Temple's inequality by Wick ordering in two dimensions

(a) A particle in two dimensions has H = −∇² + V with V = x⁴/4 + 2x²y² + y⁴/4 + x² + y² (ħ²/2m = 1). E₀ is its lowest energy. Enclose E₀ from the mean and variance of H in a Gaussian.
(b) As in (a), with V = 2x⁴ + 2x²y² + y⁴/4 + x² + y².

Bounds are rounded outwards (lower ones down, upper ones up), and energy variances are rounded up. Gaps and percentages come from the rounded numbers as printed.

(a) The ground state is unchanged by every reversal of coordinates that keeps V; let E₁ be the next such level. With V₀ = 9x²/4 + 9y²/4,
  V − V₀ = (1/4)(x² + y² − 5/2)² + 3x²y²/2 − 25/16
V₀'s first such excited state is the one that grows as x² times its Gaussian, at 3/2 + 3/2 + 3 + 3 = 9, so E₁ ≥ 9 − 25/16 > 37/5 = ρ. If E₁ ≥ ρ, then (H − E₀)(H − ρ) ≥ 0, so a state of mean energy η < ρ and variance σ² gives Temple's bounds η − σ²/(ρ − η) ≤ E₀ ≤ η.

If a Gaussian φ² gives x the variance α, the Wick powers :x²: = x² − α, :x³: = x³ − 3αx and :x⁴: = x⁴ − 6αx² + 3α² are orthogonal, with ⟨(:xⁿ:)²⟩ = n!αⁿ. Mixed powers are their products. In them, the constant term of Hφ/φ is η and the rest gives σ².

Take φ = e^(−x² − y²), with variances (1/4, 1/4). Then
  Hφ/φ = x⁴/4 + 2x²y² + y⁴/4 − 3x² − 3y² + 4
    = (1/4):x⁴: + 2:x²y²: + (1/4):y⁴: − (17/8):x²: − (17/8):y²: + 87/32
  σ² = (1/4)²(3/32) + 2²(1/64) + (1/4)²(3/32) + (17/8)²(1/8) + (17/8)²(1/8) ≤ 1.21
with 47% of that from :x²:. So η = 87/32 and E₀ ≥ 87/32 − 1.21/(37/5 − 87/32) > 2.460.

Take φ = e^(−3x²/4 − 3y²/4), with variances (1/3, 1/3). Then
  Hφ/φ = x⁴/4 + 2x²y² + y⁴/4 − 5x²/4 − 5y²/4 + 3
    = (1/4):x⁴: + 2:x²y²: + (1/4):y⁴: − (1/12):x²: − (1/12):y²: + 23/9
  σ² = (1/4)²(8/27) + 2²(4/81) + (1/4)²(8/27) + (1/12)²(2/9) + (1/12)²(2/9) ≤ 0.238
with 83% of that from :x²y²:. So η = 23/9 and E₀ ≥ 23/9 − 0.238/(37/5 − 23/9) > 2.506.

So 2.506 ≤ E₀ ≤ 2.556, a gap of 2.0% of the zero-point energy. Numerically (uncertified) E₀ ≈ 2.5388. On the same scale the lower bounds 2.460 and 2.506 miss it by 3.1% and 1.3%, and the upper bounds 2.719 and 2.556 by 7.1% and 0.68%.

(b) With V₀ = 4x² + 9y²/4,
  V − V₀ = 2(x² + y²/4 − 3/4)² + (1/8)(y² − 2)² + x²y² − 13/8
V₀'s first such excited state is the one that grows as y² times its Gaussian, at 2 + 3/2 + 3 + 3 = 19/2, so E₁ ≥ 19/2 − 13/8 = 63/8 = ρ.

Take φ = e^(−x² − y²), with variances (1/4, 1/4). Then
  Hφ/φ = 2x⁴ + 2x²y² + y⁴/4 − 3x² − 3y² + 4
    = 2:x⁴: + 2:x²y²: + (1/4):y⁴: + (1/2):x²: − (17/8):y²: + 195/64
  σ² = 2²(3/32) + 2²(1/64) + (1/4)²(3/32) + (1/2)²(1/8) + (17/8)²(1/8) ≤ 1.04
with 54% of that from :y²:. So η = 195/64 and E₀ ≥ 195/64 − 1.04/(63/8 − 195/64) > 2.831.

Take φ = e^(−9x²/8 − 3y²/4), with variances (2/9, 1/3). Then
  Hφ/φ = 2x⁴ + 2x²y² + y⁴/4 − 65x²/16 − 5y²/4 + 15/4
    = 2:x⁴: + 2:x²y²: + (1/4):y⁴: − (35/48):x²: − (11/36):y²: + 71/24
  σ² = 2²(128/2187) + 2²(16/729) + (1/4)²(8/27) + (35/48)²(8/81) + (11/36)²(2/9) ≤ 0.414
with 57% of that from :x⁴:. So η = 71/24 and E₀ ≥ 71/24 − 0.414/(63/8 − 71/24) > 2.874.

So 2.874 ≤ E₀ ≤ 2.959, a gap of 2.9% of the zero-point energy. Numerically (uncertified) E₀ ≈ 2.9299. On the same scale the lower bounds 2.831 and 2.874 miss it by 3.4% and 1.9%, and the upper bounds 3.047 and 2.959 by 4.0% and 0.99%.